20 free fermions in a polyomino of 15 squares

· · · A ·
· B C D ·
E F G H ·
I J K L ·
M · · N O

A to O are unit squares. Spinless fermions fill the lowest 20 levels λₙ of the continuum −∇² in their union, which has hard walls. Bound each level and the total energy. Which level is sin πx sin πy?

Bounds are rounded outwards (lower ones down, upper ones up). Gaps and percentages come from the printed bounds.

With area 15, the Li–Yau bound on the sum is 2π×20²/15 ≥ 167.5. Cutting the region into rectangles, and freeing each side that isn't entirely wall, lowers every level. A rectangle's levels are π² times the sum of (half-waves/length)² along x and y:

piece | size | hard on | levels/π²
ADHL | 1×4 | right, top | (1/2)² + (1/8)² = 17/64; (1/2)² + (3/8)² = 25/64; (1/2)² + (5/8)² = 41/64; (1/2)² + (7/8)² = 65/64; (1/2)² + (9/8)² = 97/64; too high: (1/2)² + (11/8)² = 137/64
BCFGJK | 2×3 | bottom, top | 0 + (1/3)² = 1/9; (1/2)² + (1/3)² = 13/36; 0 + (2/3)² = 4/9; (1/2)² + (2/3)² = 25/36; 0 + 1 = 1; 1 + (1/3)² = 10/9; (1/2)² + 1 = 5/4; 1 + (2/3)² = 13/9; 0 + (4/3)² = 16/9; 1 + 1 = 2; too high: (1/2)² + (4/3)² = 73/36
EIM | 1×3 | left, bottom, top | (1/2)² + (1/3)² = 13/36; (1/2)² + (2/3)² = 25/36; (1/2)² + 1 = 5/4; too high: (1/2)² + (4/3)² = 73/36
NO | 2×1 | left, right, bottom | (1/2)² + (1/2)² = 1/2; 1 + (1/2)² = 5/4; too high: (1/2)² + (3/2)² = 5/2

Hard partitions raise every level:

piece | size | levels/π²
A | 1×1 | 1 + 1 = 2; too high: 1 + 2² = 5
BCDFGHJKL | 3×3 | (1/3)² + (1/3)² = 2/9; (1/3)² + (2/3)² = 5/9; (2/3)² + (1/3)² = 5/9; (2/3)² + (2/3)² = 8/9; (1/3)² + 1 = 10/9; 1 + (1/3)² = 10/9; (2/3)² + 1 = 13/9; 1 + (2/3)² = 13/9; (1/3)² + (4/3)² = 17/9; (4/3)² + (1/3)² = 17/9; 1 + 1 = 2; (2/3)² + (4/3)² = 20/9; (4/3)² + (2/3)² = 20/9; 1 + (4/3)² = 25/9; (4/3)² + 1 = 25/9; too high: (1/3)² + (5/3)² = 26/9
EIM | 1×3 | 1 + (1/3)² = 10/9; 1 + (2/3)² = 13/9; 1 + 1 = 2; 1 + (4/3)² = 25/9; too high: 1 + (5/3)² = 34/9
NO | 2×1 | (1/2)² + 1 = 5/4; 1 + 1 = 2; too high: (3/2)² + 1 = 13/4

Crouzeix–Raviart levels μₙ on triangles of diameter at most h give 1/λₙ ≤ 1/μₙ + (0.1893h)² (Liu). This proves λ₂₅ ≥ 28.4, which lets the Lehmann–Goerisch method turn 24 piecewise polynomial Ritz functions into lower bounds. Level by level, there are four lower bounds and two upper ones:

n | ≥ cut | ≥ enclosing 5×5 box | ≥ Liu | ≥ Lehmann | ≤ Ritz | ≤ partitioned
1 | 1.09 | 0.78 | 1.90 | 1.91023 | 1.91024 | 2.20
2 | 2.62 | 1.97 | 3.91 | 3.94825 | 3.94826 | 5.49
3 | 3.56 | 1.97 | 5.14 | 5.19020 | 5.19022 | 5.49
4 | 3.56 | 3.15 | 6.39 | 6.44647 | 6.44649 | 8.78
5 | 3.85 | 3.94 | 7.95 | 8.06593 | 8.06596 | 10.97
6 | 4.38 | 3.94 | 9.24 | 9.38741 | 9.38747 | 10.97
7 | 4.93 | 5.13 | 9.69 | 9.82735 | 9.82740 | 10.97
8 | 6.32 | 5.13 | 10.69 | 10.83806 | 10.83811 | 12.34
9 | 6.85 | 6.71 | 11.72 | 11.86112 | 11.86117 | 14.26
10 | 6.85 | 6.71 | 12.22 | 12.38114 | 12.38119 | 14.26
11 | 9.86 | 7.10 | 13.46 | 13.65661 | 13.65667 | 14.26
12 | 10.02 | 7.89 | 14.40 | 14.61490 | 14.61496 | 18.65
13 | 10.96 | 7.89 | 15.98 | 16.23861 | 16.23872 | 18.65
14 | 12.33 | 9.86 | 16.87 | 17.12918 | 17.12935 | 19.74
15 | 12.33 | 9.86 | 17.08 | 17.36118 | 17.36147 | 19.74
16 | 12.33 | 10.26 | 18.41 | 18.69937 | 18.69985 | 19.74
17 | 14.25 | 10.26 | 19.35 | 19.73919 | 19.73922 | 19.74
18 | 14.95 | 11.44 | 20.07 | 20.48460 | 20.48535 | 21.94
19 | 17.54 | 11.44 | 20.52 | 20.92200 | 20.92266 | 21.94
20 | 19.73 | 12.63 | 23.01 | 23.53567 | 23.53848 | 27.42

Below, bracketing sums the cut and partitioned columns, and the finer Liu row and the last row sum theirs. The other rows are separate runs. Rows with a polynomial degree use Lehmann–Goerisch and Ritz, on meshes that are plain or graded towards the re-entrant corners. Liu's totals are compared with the last upper bound.

method | size | total ≥ | total ≤ | gap/upper | time
bracketing | 4 and 4 pieces | 178 | 298 | 40% | –
Liu, h = 0.50 | 338 edges | 211.2 | – | 19% | 60 ms
Liu, h = 0.13 | 5672 edges | 258.0 | – | 1.6% | 0.7 s
degree 2 | 99 functions | no bound, as Ritz value 24 is 32.43 | 286.8 | – | 7 ms
degree 3 | 238 functions | 256.4 | 264.0 | 2.9% | 30 ms
degree 3, graded | 748 functions | 260.1 | 263.1 | 1.1% | 70 ms
degree 5, graded | 3596 functions | 262.2374 | 262.2433 | 0.0022% | 0.3 s

The function sin πx sin πy vanishes on every grid line, so 2π² = 19.739… is an exact level. Only the enclosure of λ₁₇ contains it, so it is that level, and simple. It has 15 nodal domains, where Courant's theorem allows 17.